Diffusion coefficient of a lattice gas whose particles have two internal states

Each site of an infinite chain is empty (0) or holds one particle, in state X or Y. Strings of adjacent sites change at these rates:
X0 ⇌ 0X: 1 both ways
Y0 ⇌ 0Y: 1 both ways
XY ⇌ YX: 1 both ways
X0 ⇌ 0Y: 1/2 forward, 1/6 back
0X ⇌ Y0: 1/2 forward, 1/6 back
In equilibrium the sites are independent, and 0, X, Y have probabilities 1/5, 1/5, 3/5. Particles are conserved, so there is no gap: if nothing else is conserved, hydrodynamics predicts that a wave of small wave number k relaxes at the rate Dk². Bound the Green–Kubo coefficient D.

Bounds are rounded outwards (lower ones down, upper ones up). Percentages come from the printed bounds, and the one after “at least” is rounded down.

The density is 4/5, and the particle number's variance per site is χ = 4/25. By the Varadhan–Spohn formula, Dχ is the infimum of ΣPc(d + δG)². The sum is over the forward moves, of probability P, rate c and particle displacement d, and δG is the change in any weighted count G of local patterns. G = 0 gives Dχ ≤ (1/25) + (3/25) + (1/25)(1/2) + (1/25)(1/2) = 1/5, so D ≤ 5/4.

Upper bounds. Let N count a pattern, with * for any site. Scaling one count optimally removes b²/A, where b = ΣPc·d·δG and A = ΣPc·δG². For G = N(XY) − N(YX), the flux Pc splits by (d, δG), apart from (0, 0), as (−1, −1): 6/625, (−1, 0): 11/1250, (−1, 1): 1/625, (0, −2): 3/625, (0, −1): 24/625, (1, −2): 3/625, (1, −1): 1/25, (1, 0): 23/250, (1, 1): 18/625, (1, 2): 9/625. The distinct gains from a pattern of up to 3 sites that contains no 0, alone or less its mirror image:
G | b | A | D ≤
N(XY) | 1/125 | 14/125 | 1.247
N(XXY) | 1/625 | 26/625 | 1.250
N(XYY) | 3/625 | 228/3125 | 1.249
N(XY) − N(YX) | 2/125 | 134/625 | 1.243
N(XXY) − N(YXX) | 2/625 | 574/15625 | 1.249
N(XYY) − N(YYX) | 6/625 | 0.1194 | 1.246
Together, N(XY) − N(YX) and N(X*Y) − N(Y*X) have A = [[134,−66], [−66,140]]/625 and b = (2/125, 0). The weights −A⁻¹b = (−0.0972, −0.0458) remove b·A⁻¹b, and give D ≤ 1.241.

Lower bounds. Take other reversible rates a, of either sign, on the same moves, such that forward minus backward rates in a window equal h(window less its last site) − h(window less its first). Then ΣPa·δG = 0 for every G, and Cauchy–Schwarz gives Dχ ≥ (ΣPad)²/Σ(Pa²/c).
With each rule padded to 2 sites, take a = 11 for X0→0X, 14 for Y0→0Y, 1 for XY→YX, 6 for X0→0Y, −6 for 0X→Y0. Then h = 17[X] + 16[Y], where brackets test a pattern. So Dχ ≥ (13/5)²/(856/25), and D ≥ 1.233.

Optimizing over all patterns, or all such rates, within a window:
sites | independent choices of a | D ≥ | D ≤ | seconds
2 | 3 | 1.2343 | 1.2426 | <0.01
3 | 5 | 1.2343 | 1.2403 | 0.02
4 | 17 | 1.2357 | 1.2393 | 0.2
5 | 43 | 1.2359 | 1.2388 | 1
6 | 135 | 1.2366 | – | 0.9

So 1.2366 ≤ D ≤ 1.2388, a width of 0.18% of the upper bound. The uncorrelated estimate G = 0 is too high by at least 0.90%. With the same rates at other densities (a on 5 sites, G on 4):
density | bound from G = 0 | D ≥ | D ≤
4/13 | 1.250 | 1.245 | 1.247
4/7 | 1.250 | 1.240 | 1.243
12/13 | 1.250 | 1.232 | 1.238
36/37 | 1.250 | 1.231 | 1.237